Weighted clusters for the spin-1/2 XXZ model in a field on a modulated square-octagon lattice, J = (0.5, 1, 0.4), Δ = 3, h = 3

Spins 1/2 sit on an infinite square-octagon lattice with a periodic pattern of couplings. Its 2D cell has four sites (A1, A2, B1, B2), and A2(0,−1) is A2 shifted by (0,−1) cells. Each cell's six bonds form three symmetry classes:
class 1, J₁ = 0.5: A1–A2(0,−1) (making dimers)
class 2, J₂ = 1: A1–B1, A1–B2, A2–B1, A2–B2 (making squares)
class 3, J₃ = 0.4: B1–B2(−1,0) (making dimers)
H = Σ J (SˣᵢSˣⱼ + SʸᵢSʸⱼ + Δ SᶻᵢSᶻⱼ) − h Σ Sᶻᵢ counts each bond once, with Δ = 3, h = 3 and ħ = 1. Bound the ground-state energy per site, e.

Bounds are rounded outwards (lower ones down, upper ones up), and the levels in the term-by-term sum down. Gaps and percentages come from the printed numbers.

Let t₁, t₂, t₃ be the means of ⟨SˣSˣ + SʸSʸ⟩ over each class, z₁, z₂, z₃ those of ⟨SᶻSᶻ⟩ over each class and m(A), m(B) those of ⟨Sᶻ⟩ over each letter's sites. Then e = 0.125 t₁ + t₂ + 0.1 t₃ + 0.375 z₁ + 3z₂ + 0.3 z₃ − 1.5 m(A) − 1.5 m(B). Let each bond take the field 1.2 |J| from an A site and 1.25 |J| from a B site. One bond splits by its total Sᶻ, with levels −0.625, −0.125, −0.225, 0.975 in class 1; −0.75 ± √0.250625, −0.475, 1.975 in class 2; −0.5, −0.1, −0.2, 0.8 in class 3. Term by term, e ≥ −(1/4) × 0.625 − 1.2507 − (1/4) × 0.5 > −1.5320.

Any state bounds e from above. These repeat a unit along the given cell vectors, perhaps with commuting or disjoint gates on top, so that interval arithmetic can evaluate them on the infinite lattice.
optimized unit | repeated by | e ≤
eight unentangled spins | (1,1) (1,−1) | −0.9187
eight spins with 12 commuting gates exp(−iθSᶻSᶻ), one a bond, in local axes | (1,1) (1,−1) | −0.9776
one 16-site cluster | (2,0) (0,2) | −0.9804
one 16-site cluster joined by four 4-site gates | (2,0) (0,2) | −0.9824

For Anderson's cluster bound, spread one cell's total couplings, 0.5 for t₁, 4 for t₂, 0.4 for t₃, 1.5 for z₁, 12 for z₂, 1.2 for z₃, −6 for m(A) and −6 for m(B), over the matching terms in a cluster, to make an operator W. Averaged over its symmetry copies, ⟨W⟩ = 4e in the ground state, so e ≥ λ/4 for its lowest eigenvalue λ. The weights can be tuned, and other terms added with weights that cancel over equivalent places, since neither changes that average. These are six of 45 clusters tried with tuned weights, each the best trade-off of bound and simplicity in its size range, except V, picked as a weaker contrast:
I, a class-2 bond with its four neighbours: A1, B1, A2, B2, A2(0,−1), B2(−1,0)
II, a class-2 square with its four neighbours: A1, B1, A2, B2, A1(0,1), A2(0,−1), B1(1,0), B2(−1,0)
III, A1 with its three neighbours and six further sites: A1, A2(0,−1), B1, B2, A2, A1(0,1), B1(0,−1), B2(0,−1), B1(1,0), B2(−1,0)
IV, a class-1 bond with its four neighbours and six further sites: A1, A2(0,−1), B1, B2, B1(0,−1), B2(0,−1), A2, A1(0,−1), B1(1,0), B2(−1,0), B1(1,−1), B2(−1,−1)
V, an octagon with four of its eight neighbours: A1, B1, B2(−1,0), A1(−1,0), A2(−1,−1), B2(−1,−1), B1(0,−1), A2(0,−1), A2, A1(0,−1), A2(−1,0), A1(−1,−1)
VI, a class-1 bond with its four neighbours and eight further sites: A1, A2(0,−1), B1, B2, B1(0,−1), B2(0,−1), A2, A1(0,−1), A1(0,1), A2(0,−2), B1(1,0), B2(−1,0), B1(1,−1), B2(−1,−1)

The table has certified lower bounds on e, with the number of free weights in brackets. The gap is from a row's best bound to the best trial state's energy, relative to that energy's magnitude, 0.9824.
cluster | sites | bonds by class | equal weights | tuned weights | added pair terms | added three-site terms | gap | seconds
I | 6 | 1+4+1 | −1.3996 | −1.0372 (10) | −1.0310 (14) | −1.0280 (42) | 4.6% | 0.3
II | 8 | 2+4+2 | −1.6448 | −1.0226 (2) | none free | none free | 4.1% | 0.6
III | 10 | 2+6+2 | −1.5476 | −1.0180 (11) | −1.0173 (23) | −1.0145 (101) | 3.3% | 7
IV | 12 | 1+8+4 | −1.5491 | −1.0167 (4) | −1.0137 (8) | −1.0099 (28) | 2.8% | 4
V | 12 | 2+8+2 | −1.1225 | −1.1060 (3) | −1.1053 (7) | −1.1050 (25) | 12% | 4
VI | 14 | 3+8+4 | −1.5752 | −1.0110 (7) | −1.0097 (17) | not run | 2.8% | 10
On VI, tuned weights close 95% of the gap from −1.5752 and added pair terms 0.22%. The 10 sites of III beat the 12 of V by 0.0905.

Number the sites of IV from 1 to 12. Each row's terms share its weight evenly.
for | terms | equal weight | mean in a ground state of that W | tuned weight
t₁ | 1–2 | 0.5 | −0.008 | 0.5
t₂ | 1–3, 1–4, 2–5, 2–6 | 2 | −0.151 | 2.91
t₂ | 3–7, 4–7, 5–8, 6–8 | 2 | −0.116 | 1.09
t₃ | 3–10, 4–9, 5–12, 6–11 | 0.4 | −0.032 | 0.4
z₁ | 1–2 | 1.5 | 0.197 | 1.5
z₂ | 1–3, 1–4, 2–5, 2–6 | 6 | −0.233 | 6.39
z₂ | 3–7, 4–7, 5–8, 6–8 | 6 | −0.233 | 5.61
z₃ | 3–10, 4–9, 5–12, 6–11 | 1.2 | −0.228 | 1.2
m(A) | 1, 2 | −3 | 0.446 | −3.73
m(A) | 7, 8 | −3 | 0.467 | −2.27
m(B) | 3, 4, 5, 6 | −3 | −0.455 | −5.62
m(B) | 9, 10, 11, 12 | −3 | 0.499 | −0.38
Equal weights let m(B) be −0.455 on site 3 but 0.499 on the equivalent site 9. Tuning gives these two terms the weights −1.4 and −0.095, and both means become 0.155 in a mixture of the tuned W's lowest states. For total Sᶻ = 0, 1, 2, 3, 4, W's lowest levels are −4.0627, −4.0549, −4.0672, −4.0392, −3.9707, and no other sector goes below the least of them. With these rounded weights, interval Cholesky factorization proves W ≥ −4.0673, so e ≥ −1.0169. The table's −1.0167 comes from a separate certificate, with the weights tuned to seven decimals.

That optimum still tells apart operators that the lattice makes equivalent. Added terms equalize the set below, the best of up to four tried, using one of the four further free weights.
added terms | mean beforehand | weight
SˣSˣ + SʸSʸ on 1–9, 1–10, 2–11, 2–12 | 0.111 | −0.36
SˣSˣ + SʸSʸ on 7–9, 7–10, 8–11, 8–12 | 0.161 | 0.36
The twelve earlier weights are now 0.5, 2.76, 1.24, 0.4, 1.5, 7.06, 4.94, 1.2, −3.96, −2.04, −5.62, −0.38. With this rounding, W ≥ −4.0565, so e ≥ −1.0142, a gain of 0.0027. The table's −1.0137 comes from a separate certificate, with all eight free weights tuned to seven decimals.

The best lower bound is the table's entry for VI with added pair terms, whose certificate isn't printed. So −1.0097 ≤ e ≤ −0.9824, which is 0.0637 to 0.0910 below the unentangled state's −0.9187. Diagonalizing 16 sites with periods (2,0) (0,2) gives an uncertified −0.9932.
uncertified mean | optimum of cluster VI | best trial state | difference × coefficient in e
t₁ | −0.1607 | −0.0385 | 0.0153
t₂ | −0.2093 | −0.1233 | 0.0860
t₃ | −0.1961 | −0.0309 | 0.0165
z₁ | −0.0922 | −0.2169 | −0.0468
z₂ | −0.1040 | −0.2350 | −0.3930
z₃ | −0.0665 | −0.2168 | −0.0451
m(A) | 0.1142 | 0.0000 | 0.1713
m(B) | 0.1486 | 0.0000 | 0.2229
The last column adds up to 0.0271, which differs from cluster VI's gap of 0.0273 owing to rounding.

Retuning cluster IV, without added terms, at other values of h gives these bounds, beside some of its uncertified means:
h | e ≥ | m(A) | m(B)
0 | −0.9887 | 0.00 | 0.00
1 | −0.9893 | 0.003 | −0.001
2 | −0.9908 | 0.01 | −0.003
4 | −1.2359 | 0.24 | 0.29
5 | −1.5813 | 0.50 | 0.50
7 | −2.5813 | 0.50 | 0.50
Used as a trial state at another h, the original ground state has energy e + (−0.5 m(A) − 0.5 m(B))(h − 3), which can't be below that row's bound. Since e ≤ −0.9824, h = 4 gives 0.5 m(A) + 0.5 m(B) ≤ (−1.2359 + 0.9824)/(−1) ≤ 0.254 and h = 0 gives 0.5 m(A) + 0.5 m(B) ≥ (−0.9887 + 0.9824)/3 ≥ −0.003.